The best order of 8 unequal ions in a linear harmonic trap

8 classical particles move on the x axis: 2 of kind A (charge q = 1, trap energy x²), 2 of kind B (charge q = 1, trap energy 1.5x²) and 4 of kind C (charge q = 1, trap energy 2x²). A pair at distance r adds qq′/r. Find the order in the ground state, and enclose its energy E₀.

Bounds, including the cost of other orders, are rounded outwards (lower ones down, upper ones up), and the closest rival's energy down and its slack up. Percentages come from the printed bounds.

Clusters first. Write each trap energy as kx²/2. The k total 26, so Lagrange's identity bounds the trap energy below by Σ_pairs kk′r²/52, and each pair can be minimized alone.
pair | number | energy | best r | minimum
AA | 1 | (1/13)r² + 1/r | 1.866 | 0.8037
AB | 4 | (3/26)r² + 1/r | 1.63 | 0.9201
AC | 8 | (2/13)r² + 1/r | 1.481 | 1.0127
BB | 1 | (9/52)r² + 1/r | 1.424 | 1.0532
BC | 8 | (3/13)r² + 1/r | 1.294 | 1.1592
CC | 6 | (4/13)r² + 1/r | 1.176 | 1.2759
So E₀ ≥ 30.56. The sum of a triple's three such pair energies has the minimum (certified as below) ABA 2.832 (×2), ACA 2.961 (×4), ABB 3.160 (×2), ACB 3.288 (×16), ACC 3.556 (×12), BCB 3.651 (×4), BCC 3.949 (×12), CCC 4.271 (×4). Each pair lies in 6 triples, and dividing the total by 6 gives E₀ ≥ 33.03. The 70 clusters of 4, divided by 15, give 35.00. The 56 clusters of 5, divided by 20, give 36.65.

In a fixed order each pair energy is convex in x′ − x, so it lies above its tangent at trial positions, a constant force qq′/r². The particles then decouple. With G the net force on one from the others, minimizing kx²/2 − Gx gives E ≥ E_trial − Σ (kx − G)²/(2k) for that whole order. Take ABCCCCBA at −1.88, −1.2, −0.68, −0.22, 0.22, 0.68, 1.2, 1.88. For each later particle, a row gives the distance, the pair energy and the force on that particle.
A₁ | 0.68, 1.4706, 2.163 | 1.2, 0.8333, 0.694 | 1.66, 0.6024, 0.363 | 2.1, 0.4762, 0.227 | 2.56, 0.3906, 0.153 | 3.08, 0.3247, 0.105 | 3.76, 0.266, 0.071
B₂ | 0.52, 1.9231, 3.698 | 0.98, 1.0204, 1.041 | 1.42, 0.7042, 0.496 | 1.88, 0.5319, 0.283 | 2.4, 0.4167, 0.174 | 3.08, 0.3247, 0.105
C₃ | 0.46, 2.1739, 4.726 | 0.9, 1.1111, 1.235 | 1.36, 0.7353, 0.541 | 1.88, 0.5319, 0.283 | 2.56, 0.3906, 0.153
C₄ | 0.44, 2.2727, 5.165 | 0.9, 1.1111, 1.235 | 1.42, 0.7042, 0.496 | 2.1, 0.4762, 0.227
C₅ | 0.46, 2.1739, 4.726 | 0.98, 1.0204, 1.041 | 1.66, 0.6024, 0.363
C₆ | 0.52, 1.9231, 3.698 | 1.2, 0.8333, 0.694
B₇ | 0.68, 1.4706, 2.163
particle | G | kx | slack
A₁ | −3.776 | −3.76 | 6.4×10⁻⁵
B₂ | −3.634 | −3.6 | 0.00019
C₃ | −2.546 | −2.72 | 0.0038
C₄ | −0.993 | −0.88 | 0.0016
C₅ | 0.993 | 0.88 | 0.0016
C₆ | 2.546 | 2.72 | 0.0038
B₇ | 3.634 | 3.6 | 0.00019
A₈ | 3.776 | 3.76 | 6.4×10⁻⁵
The rows' pair energies sum to 4.3638 + 4.921 + 4.9428 + 4.5642 + 3.7967 + 2.7564 + 1.4706, and the trap adds 13.4320. The minimum for ABCCCCBA is therefore in [40.236, 40.248].

trial for ABCCCCBA | lower | upper | gap/E₀
equal spacing 0.5 from −1.75, matched to the equilibrium | 35.2 | 40.8 | 14%
equilibrium rounded to 0.1 | 38.7 | 40.4 | 4.2%
equilibrium rounded to 0.01 | 40.236 | 40.248 | 0.030%
equilibrium rounded to 0.001 | 40.24634 | 40.24689 | 0.0014%
Measured from the final upper bound, the cluster bounds leave 24%, 18%, 13% and 8.9%.

The closest rival, ABBCCCCA, taken at −1.93, −1.26, −0.75, −0.28, 0.16, 0.6, 1.1, 1.8, has the unbalanced forces −0.019, 0.05, 0.084, −0.157, −0.211, 0.356, −0.203, 0.071, so it can't go below its energy less its slack, 40.652 − 0.033 = 40.619. Certifying all 216 orders (up to reflection) at their equilibria, in interval arithmetic, took 0.2 s. The table has the lowest 14 and the highest two.
rank | order | spacings | E, at least
1 | ABCCCCBA | 0.68, 0.52, 0.46, 0.44, 0.46, 0.52, 0.68 | 40.24685
2 | ABBCCCCA | 0.67, 0.51, 0.47, 0.44, 0.45, 0.49, 0.71 | 40.650
3 | ABCCCBCA | 0.68, 0.52, 0.45, 0.44, 0.46, 0.48, 0.70 | 40.707
4 | ABCBCCCA | 0.68, 0.52, 0.45, 0.44, 0.45, 0.49, 0.71 | 40.880
5 | ABCCBCCA | 0.68, 0.52, 0.45, 0.44, 0.44, 0.49, 0.71 | 40.897
6 | AACCCCBB | 0.65, 0.57, 0.46, 0.44, 0.45, 0.50, 0.57 | 40.988
7 | ABCCCCAB | 0.68, 0.52, 0.45, 0.44, 0.45, 0.53, 0.55 | 41.159
8 | ACBCCBCA | 0.70, 0.48, 0.45, 0.44, 0.45, 0.48, 0.70 | 41.171
9 | AABCCCCB | 0.64, 0.55, 0.48, 0.44, 0.44, 0.47, 0.60 | 41.186
10 | ACBBCCCA | 0.70, 0.47, 0.45, 0.44, 0.44, 0.49, 0.71 | 41.35
11 | ACBCBCCA | 0.70, 0.48, 0.45, 0.44, 0.44, 0.49, 0.70 | 41.36
12 | AACCCBCB | 0.65, 0.57, 0.46, 0.44, 0.45, 0.46, 0.59 | 41.37
13 | AACBCCCB | 0.64, 0.56, 0.45, 0.44, 0.44, 0.47, 0.60 | 41.46
14 | AACCBCCB | 0.64, 0.56, 0.46, 0.44, 0.44, 0.47, 0.59 | 41.52
215 | CCABABCC | 0.51, 0.43, 0.43, 0.42, 0.42, 0.43, 0.51 | 46.63
216 | CCBAABCC | 0.51, 0.43, 0.42, 0.42, 0.42, 0.43, 0.51 | 46.81
The first equilibrium's energy is at most 40.24686. So 40.24685 ≤ E₀ ≤ 40.24686, and the ground state is ABCCCCBA. Any inequivalent order costs at least 0.40 more, about 0.99% of E₀.